First hole band in a continuum model of twisted bilayer WSe₂ at 4.5°, with a 10 meV bias

Take a moiré period of 4.2 nm and a mass of 0.43 mₑ, rounded so that a wave p = (h, j), in reciprocal vectors 60° apart, costs 264|p|² = 264(h² + hj + j²) meV. Summing over g = (1, 0), (−1, 1), (0, −1), and with illustrative couplings, one valley's holes see −42 Σ cos(g·r + 90°) + 5 in layer 1 and −42 Σ cos(g·r − 90°) − 5 in layer 2. Tunnelling out of layer 2 multiplies by −6 Σ exp(iq·r), over q = (−1/3, −1/3), (2/3, −1/3), (−1/3, 2/3). Bloch vector k has p = k + G + K in layer 1 and k + G − K in layer 2, with K = (1/3, 1/3). G is any reciprocal vector. With bands E₁(k) ≤ E₂(k) ≤ …, bound the first one's width W and the gap Δ = min E₂ − max E₁, and test whether the band is topological.

Bounds not marked as approximate are rounded outwards (lower ones down, upper ones up), scaled squared distances up and margins down. Percentages and bounds on W and Δ come from the printed numbers.

The potential is at least −114.2 and the tunnelling at most 18 in norm, so H ≥ 264|p|² − 132.2. Using that on the waves beyond a cutoff, in the Schur complement, gives a lower matrix to set against Ritz's. At Γ and ±K, combine each wave with its turns by 120°, which takes (1, 0) to (−1, 1), and by 240°, weighted by 1, ωᵐ and ω²ᵐ, with ω = exp(2πi/3). H conserves this rotation index m, and the waves with |p|² ≤ 1/3 give these small matrices:

k | m | layer: diagonal entry | size of coupling | lowest level ≤ | with more waves
Γ | 0 | 1: 88 + 5 − 42 cos 90° = 93; 2: 88 − 5 − 42 cos 90° = 83 | 12 | 75.0 | [73.3, 73.4]
Γ | 1 | 1: 88 + 5 − 42 cos 210° ≈ 129.37; 2: 88 − 5 − 42 cos 210° ≈ 119.37 | 6 | 116.6 | [107.9, 108.0]
Γ | 2 | 1: 88 + 5 − 42 cos 330° ≈ 56.63; 2: 88 − 5 − 42 cos 330° ≈ 46.63 | 6 | 43.9 | [38.6, 38.7]
K | 0 | 1: 88 + 5 − 42 cos 90° = 93; 2: −5 | 6√3 | −6.0 | [−16.0, −15.9]
K | 1 | 1: 88 + 5 − 42 cos 330° ≈ 56.63 | – | 56.7 | [50.2, 50.3]
K | 2 | 1: 88 + 5 − 42 cos 210° ≈ 129.37 | – | 129.4 | [121.4, 121.5]
−K | 0 | 1: 5; 2: 88 − 5 − 42 cos 90° = 83 | 6√3 | 3.7 | [−6.2, −6.1]
−K | 1 | 2: 88 − 5 − 42 cos 330° ≈ 46.63 | – | 46.7 | [40.2, 40.3]
−K | 2 | 2: 88 − 5 − 42 cos 210° ≈ 119.37 | – | 119.4 | [111.5, 111.6]

In the whole zone |k| ≤ 1/√3, and one lower matrix serves for all levels below 54 if the omitted waves lie higher:

waves | omitted waves at least | upper − lower for E₁ and E₂ at the corners
24 | 264(√(13/3) − 1/√3)² − 132.2 ≈ 465 | up to about 0.81
42 | 264(√(19/3) − 1/√3)² − 132.2 ≈ 861 | up to about 0.010

The rotations and a mirror with complex conjugation leave 1/6 of the zone, a triangle with corners Γ = (0, 0), K′ = (2/3, −1/3) and K = (1/3, 1/3) (K′ is equivalent to −K). Cut it into cells, and let μ ≤ E₁ be the lower matrix's least eigenvalue. For any point c, μ − 264|k − c|² is concave in k, so its least value at the corners bounds the whole cell. With rounded entries, four triangles give E₁ ≥ −21.6:

corners | μ there | c | 264 × squared distance to c | least difference
Γ, (1/3, −1/6), (1/6, 1/6) | 38.6, 12.8, 3.6 | (0.22, 0.07) | 18.2, 11.1, 1.9 | 1.7
(1/6, 1/6), (1/3, −1/6), K | 3.6, 12.8, −16.0 | (0.33, 0.19) | 8.2, 33.3, 5.6 | −21.6
(1/3, −1/6), (1/2, 0), K | 12.8, 2.3, −16.0 | (0.33, 0.19) | 33.3, 8.7, 5.6 | −21.6
(1/3, −1/6), K′, (1/2, 0) | 12.8, −6.2, 2.3 | (0.62, −0.23) | 18.0, 2.2, 10.5 | −8.4

From above, freeze each cell's lowest state at its centre. Its energy is convex in k, so the corners prove E₁ ≤ 49.7:

corners | frozen state's energy there
Γ, (1/6, −1/12), (1/6, 1/6) | 49.7, 37.5, 13.4
(1/6, −1/12), (1/3, −1/6), (1/6, 1/6) | 35.6, 27.4, 17.6
(1/6, 1/6), (1/3, −1/6), K | 4.1, 43.6, −12.9
(1/3, −1/6), K′, K | 20.7, 16.3, 40.7

E₂ is bounded from below like E₁, after adding to the lower matrix a large multiple of the projector on the centre's lowest state, which has rank one. Conversely, E₁ ≤ −15.904 at K, E₁ ≥ 38.689 at Γ and E₂ ≤ 14.386 at (25/48, −1/24), found by the bisection below, so Δ ≤ −24.303 and W ≥ 54.593. The slack is the distance to that, as a share of it. Now bisect the worst cell repeatedly, each half keeping its parent's bound if that is better. Here the corner values and distances aren't rounded.

triangles, at most | min E₁ ≥ | max E₁ ≤ | min E₂ ≥ | W ≤ | slack | time
4 | −21.2 | 49.7 | 6.1 | 70.9 | 30% | 0.1 s
16 | −15.91 | 38.92 | 13.40 | 54.83 | 0.43% | 0.5 s
64 | −15.908 | 38.691 | 14.360 | 54.599 | 0.011% | 1.5 s

So 54.593 ≤ W ≤ 54.599 and −24.331 ≤ Δ ≤ −24.303 meV. The bands overlap in energy, so these bounds don't show that band 1 is separate, or decide its Chern number.

As the bias (half of which is added to layer 1, and half taken from the last layer) varies from its 10 meV, these are the lowest state's m and the least margin by which it lies below the next:

bias | Γ | K | −K
0 | 2, by 8.9 | 0, by 56 | 0, by 56
5 | 2, by 10 | 0, by 61 | 0, by 51
15 | 2, by 17 | 0, by 71 | 0, by 41
40 | 2, by 38 | 0, by 95 | 0, by 16
80 | 2, by 39 | 0, by 135 | 1, by 19

So bands 1 and 2 touch at −K between 40 and 80.